Delsarte–Yudin and Cohn–Woo three-point bounds for 54 particles on the sphere S⁶ with the Gaussian core exp(−3r²)

N = 54 classical particles lie on the unit sphere in ℝ⁷, and r is the chord between two. The energy E sums exp(−3r²) over all 1431 pairs, and E₀ is its minimum.

Bounds are rounded outwards (lower ones down, upper ones up). The percentages that pairs and triples leave or close come from the printed bounds.

With t = x·y = 1 − r²/2, a pair has f(t) = exp(6t − 6). The zonal polynomials of S⁶ are P₁ = t, P₂ = (7t² − 1)/6, P₃ = (3t³ − t)/2, P₄ = (33t⁴ − 18t² + 1)/16, P₅ = (143t⁵ − 110t³ + 15t)/48, … By the addition theorem, each structure factor S_k = 1 + (1/27) Σ_pairs P_k(t) is a sum of squares. For h = Σ c_k P_k,
E = 1458 c₀ − 27 h(1) + Σ_pairs (f − h) + 27 Σ_(k≥1) c_k S_k,
so E₀ ≥ 1458 c₀ − 27 h(1) if h ≤ f and c₁, c₂, … ≥ 0.

Where should h touch f? The uniform moments are ⟨t^j⟩ = 0, 1/7, 0, 1/21, 0, … If S₁ to S_m vanished, a particle's 53 partners would have Σ t^j = 54⟨t^j⟩ − 1 = −1, 47/7, −1, 11/7, −1, … up to j = m. Rule m, the Gauss or Radau quadrature for these sums, puts w partners at each root t of a polynomial. As f's derivatives are nonnegative, its Hermite interpolant there is an h ≤ f. Each has c_k ≥ 0, and proves E₀ ≥ 27 Σ w f. The last column is the rule's own 1 + Σ w P_(m+1)(t), which no real configuration can make negative. All entries are calculated from the unrounded t and w.
m | polynomial | t (w) | f(t) | lower bound | S_(m+1)
1 | 53t + 1 | −0.019 (53) | 0.002213 | 3.16 | −7.8
2 | (t + 1)(91t − 10) | −1 (6.15), 0.110 (46.85) | 6.144×10⁻⁶, 0.004793 | 6.06 | −7.6
3 | 161t² + 21t − 20 | −0.424 (23.07), 0.293 (29.93) | 0.0001951, 0.01440 | 11.75 | −1.3
4 | (t + 1)(90t² + t − 10) | −1 (0.93), −0.339 (25.71), 0.328 (26.36) | 6.144×10⁻⁶, 0.0003244, 0.01772 | 12.837 | 0.17
At m = 5, 57t³ + 63t² − 5t − 7 has a root outside (−1, 1). Rule 4 has S₆ = 3.7, S₇ = −0.0051, S₈ = 0.90, S₉ = 0.11, S₁₀ = 2.3. Imposing S_k ≥ 0 up to k = 18 gives 12.838.

For an explicit h of degree 4, round the nodes to −1, −0.34, −0.34, 0.33, 0.33 (doubled where h is tangent). Calculated unrounded and shown to 6 decimals, f's divided differences are
order 0: 0.000006, 0.000322, 0.000322, 0.017953, 0.017953
order 1: 0.000479, 0.001934, 0.026314, 0.107718
order 2: 0.002204, 0.036389, 0.121498
order 3: 0.025703, 0.127028
order 4: 0.076184
h = 0.000006 + 0.000479(t + 1) + 0.002204(t + 1)(t + 0.34) + 0.025703(t + 1)(t + 0.34)² + 0.076184(t + 1)(t + 0.34)²(t − 0.33)
= 0.0013 + 0.012687t + 0.063761t² + 0.128552t³ + 0.076184t⁴
= 0.014036 + 0.055537 P₁ + 0.090271 P₂ + 0.085701 P₃ + 0.036938 P₄.
Here f − h = (t + 1)(t + 0.34)²(t − 0.33)² f⁽⁵⁾(ξ)/120 ≥ 0, h(1) = 0.282483 and E₀ ≥ 12.83.

Could real particles follow rule 4? Call its shells A, B, C. The polynomials ℓ_a = Σ ℓ_ak P_k that are 1 on shell a and 0 on the others are 0.0362 + 0.0127 P₁ + 0.9765 P₂, 0.4196 − 1.525 P₁ − 1.9446 P₂, 0.5442 + 1.5123 P₁ + 0.9682 P₂. Sums of their products would be uniform averages, so a pair in shell c, at t, would carry 54 Σ ℓ_ak ℓ_bk P_k(t)/n_k − ℓ_a(1)δ_bc − ℓ_b(1)δ_ac triangles with the other sides a and b, where n_k = 1, 7, 27 counts harmonics. The table uses the unrounded t and ℓ, and takes each triangle on one of its sides.
ab on c | Gram determinant | count
AA on A | −4 | −0.074
AB on A | −1.793 | 0.221
AC on A | −0.452 | −0.219
BB on A | −0.46 | −0.868
BC on A | −0.0001 | 26.358
CC on A | −0.43 | 0.222
BB on B | 0.577 | 9.282
BC on B | 0.738 | 15.46
CC on B | 0.597 | 9.95
CC on C | 0.748 | 15.649
The count is negative for AA on A, AC on A and BB on A. The count is positive, although a negative determinant forbids the triangle, for AB on A, BC on A and CC on A.

For three distinct particles x, y, z let u = x·y, v = x·z, p = y·z − uv and q = (1 − u²)(1 − v²). The zonal polynomials of the azimuths about x become Q₀ = 1, Q₁ = p, Q₂ = (6p² − q)/5, Q₃ = (8p³ − 3pq)/5, Q₄ = (80p⁴ − 48p²q + 3q²)/35, Q₅ = (24p⁵ − 20p³q + 3pq²)/7, … Averaged over triples, M_k[i, j] = 52⟨u^i v^j Q_k⟩ + ⟨u^(i+j) (1 − u²)^k⟩ is positive semidefinite, by the same addition theorem, and the Gram determinant requires q ≥ p². A semidefinite program adds this up to total degree D, and interval arithmetic verifies its bound.
D | moments | nearest shells t (w) with w > 0.06, uncertified | lower bound | seconds
8 | 40 | −1 (0.9), −0.34 (25.7), 0.33 (26.4) | 12.851 | 0.3
10 | 66 | −1 (0.9), −0.86 (0.2), −0.34 (25.3), −0.17 (0.4), 0.33 (26.2) | 12.874 | 0.9
12 | 101 | …, −0.72 (0.1), −0.52 (0.8), −0.33 (25), 0.19 (0.4), 0.33 (25.9) | 12.889 | 2.5
14 | 146 | −1 (0.9), −0.6 (0.4), −0.33 (25.3), 0.11 (0.4), 0.33 (25.9) | 12.897 | 3.4
16 | 203 | −1 (0.9), −0.61 (0.4), −0.33 (25.4), 0.21 (0.7), 0.33 (25.5) | 12.898 | 11

The best of 1000 numerical descents has, numerically, 4 kinds of site (20 + 16 + 16 + 2), with t from −0.999 to 0.366. Its verified energy gives 12.898 ≤ E₀ ≤ 13.010. Pairs alone leave 1.3% of the upper bound. Triples close 7.6% of that at D = 8, 20.9% at D = 10, 29.7% at D = 12, 34.3% at D = 14 and 34.9% at D = 16, leaving 0.86%.

At D = 12 the gain over pairs (uncertified) falls to 29% without M₁, 53% without M₂ and 28% without M₃. It stays above 95% without any one of q ≥ p², M₀, M₄ and M₅. These tests don't cover the other constraints. At D = 16, S₁ to S₈ are 0, 0.00049, 0, 0.027, 0.18, 3.6, 0.076, 0.90 in the relaxed optimum (where 0 means under 10⁻⁴) and 0.00069, 0.0077, 0.030, 0.058, 0.074, 3.7, 0.044, 0.93 in the trial. On the trial, the certificate's slack comes from M₃ (44%), M₂ (21%), penalized triangles (13%), M₁ (11%), M₀ (7%) and smaller terms (4%).